Exactly solvable pieces for the spin-1 Heisenberg model on the doubly decorated CdSO₄ net, J = (3/4, 1, 1/2, 2/3)

Spins 1 sit on the infinite CdSO₄ net with two extra sites in a row on every bond. Its 3D cell has ten sites (A1, A2, B1 to B4, C1 to C4), and B2(1,0,0) is B2 shifted by (1,0,0) cells. Each cell's twelve bonds form four symmetry classes:
class 1, J₁ = 3/4: A1–B1, A1–B2, A2–B3, A2–B4 (making three-site paths)
class 2, J₂ = 1: B1–B2(1,0,0), B3–B4(0,1,0) (making dimers)
class 3, J₃ = 1/2: A1–C1, A1–C2, A2–C3, A2–C4 (making three-site paths)
class 4, J₄ = 2/3: C1–C4(0,0,1), C2–C3 (making dimers)
H = Σ J Sᵢ·Sⱼ counts each bond once, with ħ = 1. Bound the ground-state energy per site, e.

Decimal bounds are rounded outwards (lower ones down, upper ones up). Gaps and percentages come from the printed numbers.

Let cₖ be the mean of ⟨S·S⟩ over class k. The classes have 2/5, 1/5, 2/5 and 1/5 bonds per site, so e = (3/10)c₁ + (1/5)c₂ + (1/5)c₃ + (2/15)c₄. An operator inequality on a small piece, averaged over its symmetry copies, constrains c₁, c₂, c₃ and c₄ in any state. Minimizing e under such constraints gives a lower bound. A piece's sites are numbered as listed, and a sum of spins shares its letter with its quantum number.

Single bonds allow −2 ≤ c₁, c₂, c₃, c₄ ≤ 1, so e ≥ −5/3, with the optimum c = (−2, −2, −2, −2).

Stars.
(a) On the two-arm star {B1, A1, B2(1,0,0)}, K = S₂+S₃ and T = S₁+K give S₁·K = (1/2)T(T+1) − (1/2)K(K+1) − 1, with minimum −3 at (K, T) = (2, 1) (next −2 at (1, 0), then −1 at (1, 1) and (2, 2)). Its bonds 1–2 (class 1) and 1–3 (class 2) give c₁ + c₂ ≥ −3, which the last optimum's −4 violates.
(b) The two-arm star {C1, A1, C4(0,0,1)} has the levels of (a). Its bonds 1–2 (class 3) and 1–3 (class 4) give c₃ + c₄ ≥ −3, which the last optimum's −4 violates.
(c) On the three-arm star {A1, B1, B2, C1}, K = S₂+S₃+S₄ and T = S₁+K give S₁·K = (1/2)T(T+1) − (1/2)K(K+1) − 1, with minimum −4 at (K, T) = (3, 2) (next −3 at (2, 1), then −2 at (1, 0)). Its bonds 1–2, 1–3 (class 1) and 1–4 (class 3) give 2c₁ + c₃ ≥ −4, which the last optimum's −6 violates.
(d) On the four-arm star {A1, B1, B2, C1, C2}, K = S₂+S₃+S₄+S₅ and T = S₁+K give S₁·K = (1/2)T(T+1) − (1/2)K(K+1) − 1, with minimum −5 at (K, T) = (4, 3) (next −4 at (3, 2), then −3 at (2, 1)). Its bonds 1–2, 1–3 (class 1) and 1–4, 1–5 (class 3) give 2c₁ + 2c₃ ≥ −5, which the last optimum's −8 violates.
By (a), (b), (c) and (d), e = (1/5)(c₁ + c₂) + (2/15)(c₃ + c₄) + (1/30)(2c₁ + c₃) + (1/60)(2c₁ + 2c₃) ≥ −3/5 − 2/5 − 2/15 − 1/12 = −73/60, now at c = (−3/2, −3/2, −1, −2).

Trial states give upper bounds.
Put A2, B1, B2, C1 and C2 down and A1, B3, B4, C3 and C4 up, reversing with each step along the first or second axis. Then 4 of 4, 2 of 2, 4 of 4 and 2 of 2 bonds are antiparallel, so c = (−1, −1, −1, −1) and e ≤ −5/6 < −0.8333.
On each antiparallel bond, with i up and j down, now apply exp(−2iθ SˣᵢSʸⱼ), and write s = sin θ, u = cos θ. These gates commute, and a partner of spin S shortens a site's mean spin by u^(2S). Summing 2S over a site's partners gives m = 8 (A1, A2) and 4 (B1, B2, B3, B4, C1, C2, C3, C4). With g = uᵐ⁻¹, a gated bond's ⟨S·S⟩ is multiplied by gᵢgⱼ + s(gᵢ + gⱼ):
  c₁ = −u¹⁰ − su³ − su⁷
  c₂ = −u⁶ − 2su³
  c₃ = −u¹⁰ − su³ − su⁷
  c₄ = −u⁶ − 2su³
At s = 0.21, c ≈ (−1.1737, −1.2660, −1.1737, −1.2660) and e ≤ −1.0088.
Or isolate the bonds {A1, C1} and {A2, C4}, the bonds {B1, B2(1,0,0)} and {B3, B4(0,1,0)} and the bond {C2, C3}, repeated in every cell. Rotation-averaged ground states make all other bonds vanish. So e ≤ (−2 × 1 − 2 × 2 − 4/3)/10 = −11/15 < −0.7333.

Each row keeps the pieces above it, except in the last column. Gaps run from the exact fractions above to the −1.0088 of the gated state, relative to its magnitude.
pieces added | inequalities kept for these pieces (the strongest for each left side) | e ≥ | gap | e ≥ from these and single bonds
single bonds | 8 | −1.6667 | 65% | −1.6667
stars | 7 | −1.2167 | 21% | −1.2167
Of the inequalities kept in all rows together, three aren't printed above, as no bound in the table needs them.

So −1.2167 ≤ e ≤ −1.0088. The gated state leaves slack 0.5603 in (a), 0.5603 in (b), 0.4789 in (c) and 0.3052 in (d). Multiplied by 1/5, 2/15, 1/30 and 1/60, that is 54%, 36%, 8% and 2% of the gap of 0.2079. With e ≤ −1.0088, the inequalities above force c₁ ≤ −0.251; c₂ ≤ −0.460; c₃ ≤ 0.290; c₄ ≤ −0.066.

Varying J₃ alone also uses:
  2c₁ ≥ −3, from equal weights on the two-arm star {A1, B1, B2}
  2c₃ ≥ −3, from equal weights on the two-arm star {A1, C1, C2}
The bound is then a broken line:
J₃ | optimal c | e ≥
0 to 7/12 | (−3/2, −3/2, −1, −2) | −61/60 − (2/5)J₃
7/12 to 2 | (−1, −2, −3/2, −3/2) | −9/10 − (3/5)J₃